Resonant atoms and molecules on the simple cubic lattice at filling 1

Each site of the infinite simple cubic lattice holds any number of atoms a and molecules b, with n = n_a + 2n_b. A site has 6 neighbours.
H = −Σ_⟨ij⟩ K_ij + Σ u_i, with K_ij = a_i†a_j + ½b_i†b_j + h.c. and u = 15n(n − 1) + 30n_b − (15/2)(b†a² + h.c.).
Bound e, the lowest energy per site at mean density ⟨n⟩ = 1.

Bounds and percentage ranges are rounded outwards (lower ends down, upper ends up), and the tail's coefficients down. Gaps and other percentages come from the printed numbers.

Anderson's bound writes H as a sum of overlapping cluster Hamiltonians h, each at least its lowest level. A chemical potential handles the density: replacing u by v = u − 2n shifts e by −2. Each h conserves N = Σ n, so small N can be diagonalized (levels at or near the minimum are rounded down, to certified floors). For the tail of large N, h is bounded by a sum of one-site floors, since ±K_ij ≤ n_i + n_j, and b†a² + h.c. ≤ 4n_b + ¼n_a(n_a − 1) gives u ≥ −(105/8)n + (105/8)n².
A bond has h = −K₁₂ + (1/6)(v₁ + v₂). On |b, 0⟩, |a, a⟩, |a², 0⟩ (symmetrized) it is [53/6, 0, −(5/4)√2; 0, −2/3, −2; −(5/4)√2, −2, 13/3]. For N = 0…2 the lowest levels are 0, −1.333, −1.4032. For whole n the floor is 2.1875n² − (169/48)n ≥ 3n − 13/3 on each end, so h ≥ 3N − 26/3, which is at least 0.3333 from N = 3 on. So e ≥ 2 + 3 × (−1.4032) ≥ −2.210.

For the star of bonds around a site, let h be 0.67u − 7.38n at the centre, plus the mean of 0.33u − 1.54n − 3K over its 6 neighbours. For N = 0…10 the lowest levels are 0, −7.585, −8.261, −8.816, −9.257, −9.577, −9.762, −9.766, −9.205, −8.409, −7.425, and none is below −6.261 from there to N = 13. For whole n the floor is 8.79375n² − 19.174n ≥ 2n − 12.381 on the centre and 0.72187n² − 1.4786n ≥ 2n − 4.06972 on each of 6 tips, so h ≥ 2N − 36.8, which is at least −8.8 from N = 14 on. The stars add up to H with u replaced by u − 8.92n, so e ≥ 8.92 − 9.766 ≥ −0.846.

Trial states bound e from above. The best Gutzwiller product of one-site states that was found has probabilities P(0), P(1), … ≈ 0.059, 0.882, 0.058, 0.001, <0.001, … with |⟨a⟩| = 0.55 and |⟨b⟩| = 0.02. From its unrounded amplitudes, on-site energy 1.618 and hopping −1.829 give e ≤ −0.211. Products of clusters of 2 sites, holding 1/6 of the bonds, give −0.248. Those of 4 sites, holding 1/3 of the bonds, give −0.288. A pair gas starts from n = 1 everywhere, each site in its lowest state, with energy 0. Exciting a bond to the normalized first-order correction to its two sites costs Δ = 300/11, with matrix element τ = 1.969. Let ψ be the square root of a distribution that excites disjoint bonds with weight y² each, y = 0.069. As ψ ≥ 0 and no off-diagonal element of H is positive, other hops can be dropped, and a bond that is excited with probability w adds at most w(Δ − 2τ/y). The monomer–dimer recursion gives w ≥ 0.004526. With 3 bonds per site that adds at most −0.404, so e ≤ −0.404.

In the table, a cluster's bonds first have equal weights within a class, each with its share of its ends. Then each u, n and bond gets its own weight. The chemical potential is optimized for every entry. Sectors up to the listed N are certified one by one, on symmetric states, which hold the lowest level by Perron–Frobenius. Gaps from the reweighted bounds to −0.404 are relative to T = 0.775, the size of the retained hopping energy in the pair gas.
clusters | sites | N ≤ | states in the largest sector | e ≥ (equal) | e ≥ (reweighted) | gap | seconds
bonds | 2 | 18 | 195 | −2.210 | −2.210 | 233% | 0.1
pairs of adjacent bonds | 3 | 6 | 66 | −1.663 | −1.563 | 150% | 0.09
4-rings | 4 | 8 | 173 | −1.373 | −1.373 | 125% | 0.07
two 4-rings on one bond | 6, 6 | 11 | 14114 | −1.168 | −1.079 | 87% | 3
stars | 7 | 13 | 4264 | −0.921 | −0.846 | 57% | 0.8

Once averaged over the lattice's symmetries, a state has the same ⟨n⟩, ⟨u⟩ and ⟨K⟩ throughout each class, and reweighting exploits that. The optimum of the equally weighted stars has these uncertified averages:
part | averages | its best share of the class's u or K
α: 1 site of degree 6 | ⟨n⟩ = 1.00, ⟨u⟩ = 1.68 | 0.67
β: 6 sites of degree 1 | ⟨n⟩ = 1.00, ⟨u⟩ = 0.89 | 0.33
6 bonds α–β | ⟨K⟩ = 0.74 | 1.00
After reweighting, ⟨u⟩ = 1.40 on sites and ⟨K⟩ = 0.75 on bonds. Leaving the weights of n or of u unoptimized gives −0.887 or −0.921. With all weights free, also making equivalent sites agree on every P(n) up to n = 4 gives −0.845. At the reweighted optimum (−0.846) the 7-site cluster has N = 7. Thus −0.845 ≤ e ≤ −0.404, and the Gutzwiller bound is too high by 24% to 82% of T.

With the hopping scaled by s, using reweighted stars:
s | e ≥ | Gutzwiller e ≤
1/4 | −0.032 | 0.000
1/2 | −0.148 | 0.000
3/4 | −0.399 | 0.000
5/4 | −1.522 | −0.828
3/2 | −2.395 | −1.668
2 | −4.510 | −3.710
As e is concave in s, the true hopping energy at s = 1 is at least (−2.395 + 0.404)/0.5 = −3.982 and at most (−0.404 + 0.148)/0.5 = −0.512.